Boundary terms in a cluster bound for the Hubbard model on the three-leg ladder at n = 1

Spin-½ electrons move on an infinite one-dimensional lattice with sites A, B and C in each cell. Each cell's bonds, with the far end's cell offset in brackets, are of three types:
  α (legs): A–A(1), C–C(1), with t = 1
  β (legs): B–B(1), with t = 1
  γ (rungs): A–B, B–C, with t = 1.5
Coordination numbers are 3 for A and C, and 4 for B.

  H = −Σ_bonds t T_ij + Σ_sites (U/2) q_i²,

with T_ij = Σ_σ (c†_iσ c_jσ + h.c.) and q_i = n_i − 1. Here U = 8. There is n = 1 electron per site, and e is the ground-state energy per site.

Take the cluster A0 B0 A1 B1 A2, with sites numbered 1 to 5 in that order. Sites are named by position, so B1 is site B of cell 1. Which equalities between the means of equivalent operators raise its lower bound on e most, once the weights of H's own terms are optimized?

Bounds are rounded outwards (lower ones down, upper ones up). Gaps and percentages come from the printed numbers.

Averaging a ground state over the lattice's symmetries keeps its energy and gives equivalent terms equal means. The equivalent sites are A ~ C. So if a cluster operator h has the same total coefficient, for each type of term, as one cell of H, then 3e = ⟨h⟩, which is at least the lowest level λ of h over all sectors of particle number and Sᶻ. Particle–hole symmetry makes a chemical potential unnecessary. A cluster's means refer to the lowest state of h, or to a mixture if there are several. The cluster has the bonds α 13 35, β 24, γ 12 34. Equal weights give
  h = −(T_13 + T_24 + T_35) − 1.5(T_12 + T_34) + (8/3)(q_1² + q_3² + q_5²) + 2(q_2² + q_4²),
and e ≥ −1.1224. The largest sector has 100 states. Some of the means that should agree are (uncertified)
  q_1² 0.182, q_3² 0.206, q_5² 0.067;
  q_2² 0.195, q_4² 0.179;
  T_13 0.238, T_35 0.721;
  T_12 1.415, T_34 1.256.
The optimized weights round to
  h = −1.34 T_13 − 0.66 T_35 − T_24 − 0.92 T_12 − 2.08 T_34 + 1.27 q_1² + 6.76 q_3² − 0.03 q_5² + 1.76 q_2² + 2.24 q_4².
With 0, 1, 2, … electrons the lowest levels are about 12.00, 4.10, −0.01, −1.73, −2.905, −2.902, −2.905, −1.73, −0.01, 4.10, 12.00. The proved minimum gives e ≥ −2.9053/3 ≥ −0.9685. A separate certificate, not shown, has less rounded coefficients, and its own minimum over all particle numbers gives −0.9675.

Upper bounds come from trial states. Uncorrelated sites, filled at random so as to minimize just the on-site terms, have energy 0. A Hartree–Fock state in a doubled cell (local spins up to 0.44, hardly any net spin) gives e ≤ −0.5753. Matrix-product states of bond dimension 16, 40 and 100 give e ≤ −0.6458, −0.6694 and −0.6754. A gap is the distance from a lower bound to −0.6754, relative to the energy 0.6754 gained over the uncorrelated sites.

If operators F and G are equivalent in the lattice, a multiple of F − G may be added to h, and the best one forces ⟨F⟩ = ⟨G⟩. We write S_i for the spin at i, X_ij = Σ_σ (c†_iσ c_jσ + h.c.)(n_i,−σ − ½), Y_ij = Σ_σ (c†_iσ c_jσ + h.c.)(n_i,−σ − n_j,−σ)² and S_ij = ½ c†_i σ c_j + h.c. (σ being the Pauli matrices). For the five types of operator whose means disagree most, among simple ones on up to three orbitals, imposing just the most violated relation gives
  S_1·S_23 − S_3·S_45, with mean 0.258: e ≥ −0.9375;
  X_23 − X_45, with mean 0.141: e ≥ −0.9367;
  q_4² T_35 − q_2² T_13, with mean 0.100: e ≥ −0.9450;
  S_2·S_14 − S_4·S_23, with mean 0.072: e ≥ −0.9630;
  S_3·S_5 − S_1·S_3, with mean 0.072: e ≥ −0.9654.
Each step below makes such trials and keeps the best, reoptimizing all coefficients. An arrow is a translation, and ~ another symmetry.
step | F | G | their sites | ⟨F⟩, ⟨G⟩ before | both after | lower bound | its rise as a share of the starting gap
1 | X_23 | X_45 | B0 A1 → B1 A2 | 0.106, −0.035 | 0.061 | −0.9367 | 11%
2 | X_14 | X_54 | A0 B1 ~ A2 B1 | 0.114, 0.023 | 0.085 | −0.9282 | 2.9%
3 | q_5² S_3·S_4 | q_3² S_1·S_2 | A2 A1 B1 → A1 A0 B0 | −0.058, −0.080 | −0.075 | −0.9254 | 1.0%
4 | X_41 | X_23 | B1 A0 ~ B0 A1 | 0.060, 0.046 | 0.051 | −0.9246 | 0.3%
5 | X_14 | X_32 | A0 B1 ~ A1 B0 | 0.085, 0.071 | 0.078 | −0.9234 | 0.4%
6 | Y_35 | Y_13 | A1 A2 → A0 A1 | 0.316, 0.304 | 0.312 | −0.9231 | 0.1%
7 | S_3·S_14 | S_3·S_45 | A1 A0 B1 ~ A1 B1 A2 | −0.020, −0.036 | −0.023 | −0.9223 | 0.3%
8 | q_1² T_24 | q_3² T_24 | A0 B0 B1 ~ A1 B0 B1 | −0.001, −0.009 | −0.006 | −0.9218 | 0.2%
9 | q_1² T_34 | q_5² T_34 | A0 A1 B1 ~ A2 A1 B1 | 0.172, 0.163 | 0.168 | −0.9217 | 0.03%
10 | S_2·S_3 | S_4·S_5 | B0 A1 → B1 A2 | 0.116, 0.108 | 0.113 | −0.9216 | 0.03%

Optimizing the weights of H's terms imposes 5 relations and gives −0.9675. Whole families, with P_ij = c†_i↑ c†_i↓ c_j↓ c_j↑ + h.c. and R_kij = c†_k↑ c†_k↓ (c_i↓ c_j↑ + c_j↓ c_i↑) + h.c., add to that:
family | more relations | lower bound | share of that gap closed
+ X_ij | 5 | −0.9241 | 15%
+ S_k·S_ij | 4 | −0.9319 | 12%
+ q_k² T_ij | 7 | −0.9392 | 10%
+ R_kij | 4 | −0.9534 | 4.8%
+ q_i² q_j² | 4 | −0.9550 | 4.3%
+ Y_ij | 2 | −0.9556 | 4.1%
+ q_k T_ij | 4 | −0.9558 | 4.0%
+ q_k² S_i·S_j | 11 | −0.9571 | 3.6%
+ P_ij | 4 | −0.9602 | 2.5%
+ S_i·S_j | 4 | −0.9609 | 2.3%
+ q_i q_j | 4 | −0.9612 | 2.2%
+ the families on up to two orbitals together | 23 | −0.9211 | 16%
+ the families on up to three orbitals together | 53 | −0.9178 | 17%
The first eight families' largest mismatches at the optimized weights are X_23 0.106 against X_45 −0.035; S_1·S_23 0.071 against S_3·S_45 −0.187; q_4² T_35 0.101 against q_2² T_13 0.001; R_123 0.114 against R_345 0.085; q_4² q_5² 0.031 against q_2² q_3² 0.018; Y_13 0.377 against Y_35 0.310; q_3 T_45 −0.085 against q_1 T_23 −0.114; q_5² S_3·S_4 −0.064 against q_3² S_1·S_2 −0.075.
The last row took 1 s from a warm start, and the ten chosen relations reach 92% of its gain over their starting point.

The gap 0.2424 of the best bound splits among the terms of H by the difference of their uncertified means:
term | coefficient per site | mean in the bound | in the best trial state | part of the gap
q_i² on A and C | 8/3 | 0.1570 | 0.1179 | −0.1043
q_i² on B | 4/3 | 0.1413 | 0.1510 | 0.0129
T_ij on α bonds | −2/3 | 0.3577 | 0.4330 | −0.0502
T_ij on β bonds | −1/3 | 0.2116 | 0.2518 | −0.0134
T_ij on γ bonds | −1 | 1.2159 | 0.8186 | 0.3973
These approximate parts add up to 0.2423.

Result: −0.9178 ≤ e ≤ −0.6754, a gap of 36%. The lower bound comes from adding the families on up to three orbitals together, by a separate certificate that is not shown. The best mean-field energy found, −0.5753, is too high by 0.1001 to 0.3425.